Contact forces on a line: energy bounds for AAB, AAAB, AAAAB and AAAAAB with masses 1 : 2

Particles on a continuous line, at zero total momentum, have H = Σpᵢ²/2mᵢ − Σgᵢⱼ δ(xᵢ − xⱼ), with ħ = 1, masses m_A = 1 and m_B = 2, and couplings g_AA = 1 and g_AB = 2. Like particles are bosons. Bound the bottom E of the spectrum of AAB, AAAB, AAAAB and AAAAAB, and test its stability.

Bounds given as decimals are rounded outwards (lower ones down, upper ones up), and decimal values of ε down. Percentages come from the printed numbers.

Pairs. If the kinetic energy is shared out as Σaᵢⱼpᵢⱼ², with pᵢⱼ conjugate to xᵢ − xⱼ, each attractive pair contributes at least −g²/4a. With μ the reduced mass, the naive a = 1/[2μ(N − 1)], for N particles, drops the pairs' overall motion, and Hall and Post's a = (mᵢ + mⱼ)/(2μΣm) does not. Their optimized version also mixes spectators' momenta into each pᵢⱼ (particles are numbered alphabetically). Percentages are gaps to the best upper bound, relative to its size.
For AAB, the attractive pairs AA and AB get a = (1/2, 3/8) and E ≥ −1/2 + 2 × (−8/3) = −35/6 (61%), or a = (1/2, 9/16) and E ≥ −1/2 + 2 × (−16/9) = −73/18 (12%). With p₁₂ = (p₁ − p₂)/2 and p₁₃ = (p₁ − p₃)/2 − (2/9)p₂, the shares can be a = (0.36105, 0.61247), rounded down, and E ≥ −3.958 (9.3%).
For AAAB, the attractive pairs AA and AB get a = (1/3, 1/4) and E ≥ 3 × (−3/4) + 3 × (−4) = −57/4 (100%), or a = (2/5, 9/20) and E ≥ 3 × (−5/8) + 3 × (−20/9) = −205/24 (20%). With p₁₂ = (p₁ − p₂)/2 and p₁₄ = (p₁ − p₄)/2 − (2/9)(p₂ + p₃), the shares can be a = (0.30739, 0.51658), rounded down, and E ≥ −8.248 (16%).
For AAAAB, the attractive pairs AA and AB get a = (1/4, 3/16) and E ≥ 6 × (−1) + 4 × (−16/3) = −82/3 (127%), or a = (1/3, 3/8) and E ≥ 6 × (−3/4) + 4 × (−8/3) = −91/6 (26%). With p₁₂ = (p₁ − p₂)/2 and p₁₅ = (p₁ − p₅)/2 − (2/9)(p₂ + p₃ + p₄), the shares can be a = (0.2672, 0.4462), rounded down, and E ≥ −14.58 (21%).
For AAAAAB, the attractive pairs AA and AB get a = (1/5, 3/20) and E ≥ 10 × (−5/4) + 5 × (−20/3) = −275/6 (145%), or a = (2/7, 9/28) and E ≥ 10 × (−7/8) + 5 × (−28/9) = −875/36 (30%). With p₁₂ = (p₁ − p₂)/2 and p₁₆ = (p₁ − p₆)/2 − (2/9)(p₂ + p₃ + p₄ + p₅), the shares can be a = (0.2361, 0.3926), rounded down, and E ≥ −23.33 (25%).

Orderings. Cut space into the orderings of the particles, and split each contact's g into shares y and y′ for the two orderings that meet there. In one ordering, give the particles numbers u that step up by y from left to right. Completing the squares |∂ᵢΨ + 2mᵢuᵢΨ|², with Σmu shifted to 0, absorbs those shares and leaves the energy ε = −2[Σmu² − (Σmu)²/Σm], so E ≥ min ε. One choice is y = g/2. Another is Barta's, 2mᵢuᵢ = −∂ᵢ ln ψ for ψ = exp(−Σκᵢⱼ|xᵢ − xⱼ|) with κ = μg, and then ε is ψ's local energy. Mirror images are counted together.
For AAB, κ = 1/2 (AA) and 4/3 (AB).
ordering | ε for y = g/2 | 2mu from ψ | its ε
AAB | −27/8 | −11/6, −5/6, 8/3 | −137/36
ABA | −4 | −11/6, 0, 11/6 | −121/36
Halving is limited by ABA, where u = (0, 1, 2) and E ≥ −2[6 − 4²/4] = −4 (10%). Barta's choice is limited by AAB, and gives E ≥ −137/36 (5.1%).
For AAAB, κ = 1/2 (AA) and 4/3 (AB).
ordering | ε for y = g/2 | 2mu from ψ | its ε
AAAB | −32/5 | −7/3, −4/3, −1/3, 4 | −23/3
AABA | −38/5 | −7/3, −4/3, 4/3, 7/3 | −61/9
Halving is limited by AABA, where u = (0, 1/2, 3/2, 5/2) and E ≥ −2[11 − 6²/5] = −38/5 (6.9%). Barta's choice is limited by AAAB, and gives E ≥ −23/3 (7.8%).
For AAAAB, κ = 1/2 (AA) and 4/3 (AB).
ordering | ε for y = g/2 | 2mu from ψ | its ε
AAAAB | −32/3 | −17/6, −11/6, −5/6, 1/6, 16/3 | −79/6
AAABA | −149/12 | −17/6, −11/6, −5/6, 8/3, 17/6 | −71/6
AABAA | −13 | −17/6, −11/6, 0, 11/6, 17/6 | −205/18
Halving is limited by AABAA, where u = (0, 1/2, 3/2, 5/2, 3) and E ≥ −2[20 − 9²/6] = −13 (7.9%). Barta's choice is limited by AAAAB, and gives E ≥ −79/6 (9.2%).
For AAAAAB, κ = 1/2 (AA) and 4/3 (AB).
ordering | ε for y = g/2 | 2mu from ψ | its ε
AAAAAB | −115/7 | −10/3, −7/3, −4/3, −1/3, 2/3, 20/3 | −185/9
AAAABA | −131/7 | −10/3, −7/3, −4/3, −1/3, 4, 10/3 | −169/9
AAABAA | −139/7 | −10/3, −7/3, −4/3, 4/3, 7/3, 10/3 | −161/9
Halving is limited by AAABAA, where u = (0, 1/2, 1, 2, 3, 7/2) and E ≥ −2[61/2 − 12²/7] = −139/7 (6.2%). Barta's choice is limited by AAAAAB, and gives E ≥ −185/9 (9.9%).

Best shares. Maximizing min ε, with y + y′ ≥ g at each contact, is a convex problem, whose solution is rounded here. The last column compares its multipliers with the orderings' probabilities in the best one-term trial state shown below, each rounded so that they add up to 1. For AAB:
ordering | y | ε | probability
AAB | 0.5, 1.048 | −3.620 | 0.594 / 0.579
ABA | 0.952, 0.952 | −3.626 | 0.406 / 0.421
So E ≥ −3.626, and with six decimals in y, E ≥ −3.6219 (0.050%, 0.05 s).
For AAAB:
ordering | y | ε | probability
AAAB | 0.5, 0.5, 1.096 | −7.114 | 0.390 / 0.381
AABA | 0.5, 1, 0.904 | −7.116 | 0.610 / 0.619
So E ≥ −7.116, and with six decimals in y, E ≥ −7.1147 (0.072%, 0.01 s).
For AAAAB:
ordering | y | ε | probability
AAAAB | 0.5, 0.5, 0.5, 1.144 | −12.07 | 0.273 / 0.260
AAABA | 0.5, 0.5, 1.048, 0.856 | −12.07 | 0.463 / 0.467
AABAA | 0.5, 0.952, 0.952, 0.5 | −12.06 | 0.264 / 0.273
So E ≥ −12.07, and with six decimals in y, E ≥ −12.0614 (0.072%, 0.02 s).
For AAAAAB:
ordering | y | ε | probability
AAAAAB | 0.5, 0.5, 0.5, 0.5, 1.191 | −18.72 | 0.200 / 0.190
AAAABA | 0.5, 0.5, 0.5, 1.095, 0.809 | −18.71 | 0.358 / 0.358
AAABAA | 0.5, 0.5, 1, 0.905, 0.5 | −18.72 | 0.442 / 0.452
So E ≥ −18.72, and with six decimals in y, E ≥ −18.712 (0.075%, 0.02 s).

Upper bounds. The state exp(−Σ c × gap between neighbours) is continuous if each rate c depends only on the two groups that the gap separates, and an ordering then has weight Π1/c, as does its mirror image.
For AAB, ψ has c = 11/6 (A|AB) and 8/3 (B|AA), and the weighted mean of its ε gives E ≤ −275/76. A sum of six such terms gives −3.6201 (0.2 s).
For AAAB, ψ has c = 7/3 (A|AAB), 4 (B|AAA) and 11/3 (AA|AB), and the weighted mean of its ε gives E ≤ −135/19. Rates (2.4, 3.9, 3.7) give −7.1077, and a sum of six such terms gives −7.1096 (0.7 s).
For AAAAB, ψ has c = 17/6 (A|AAAB), 16/3 (B|AAAA), 14/3 (AA|AAB) and 11/2 (AB|AAA), and the weighted mean of its ε gives E ≤ −12.04. Rates (2.9, 5.2, 4.7, 5.5) give −12.0500, and a sum of six such terms gives −12.0527 (1.1 s).
For AAAAAB, ψ has c = 10/3 (A|AAAAB), 20/3 (B|AAAAA), 17/3 (AA|AAAB), 22/3 (AB|AAAA) and 7 (AAA|AAB), and the weighted mean of its ε gives E ≤ −355/19. Rates (3.4, 6.4, 5.7, 7.2, 7) give −18.694, and a sum of six such terms gives −18.698 (3.0 s).

Result. The same method bounds the fragments, whose energies are the break-up thresholds. For AAB, −3.6219 ≤ E ≤ −3.6201. The thresholds obey E(AB) ≥ −4/3 and E(AA) ≥ −1/4, so AAB is stable by at least 2.2. For AAAB, −7.1147 ≤ E ≤ −7.1096. The thresholds obey E(AAB) ≥ −3.6219, E(AB) + E(AA) ≥ −1.5834 and E(AAA) ≥ −1.0000, so AAAB is stable by at least 3.4. For AAAAB, −12.0614 ≤ E ≤ −12.0527. The thresholds obey E(AAAB) ≥ −7.1147, E(AAB) + E(AA) ≥ −3.8719, E(AAAA) ≥ −2.5000 and E(AAA) + E(AB) ≥ −2.3334, so AAAAB is stable by at least 4.9. For AAAAAB, −18.712 ≤ E ≤ −18.698. The thresholds obey E(AAAAB) ≥ −12.062, E(AAAB) + E(AA) ≥ −7.365, E(AAAAA) ≥ −5.000 and E(AAB) + E(AAA) ≥ −4.622, and the rest are no lower than the last, so AAAAAB is stable by at least 6.6.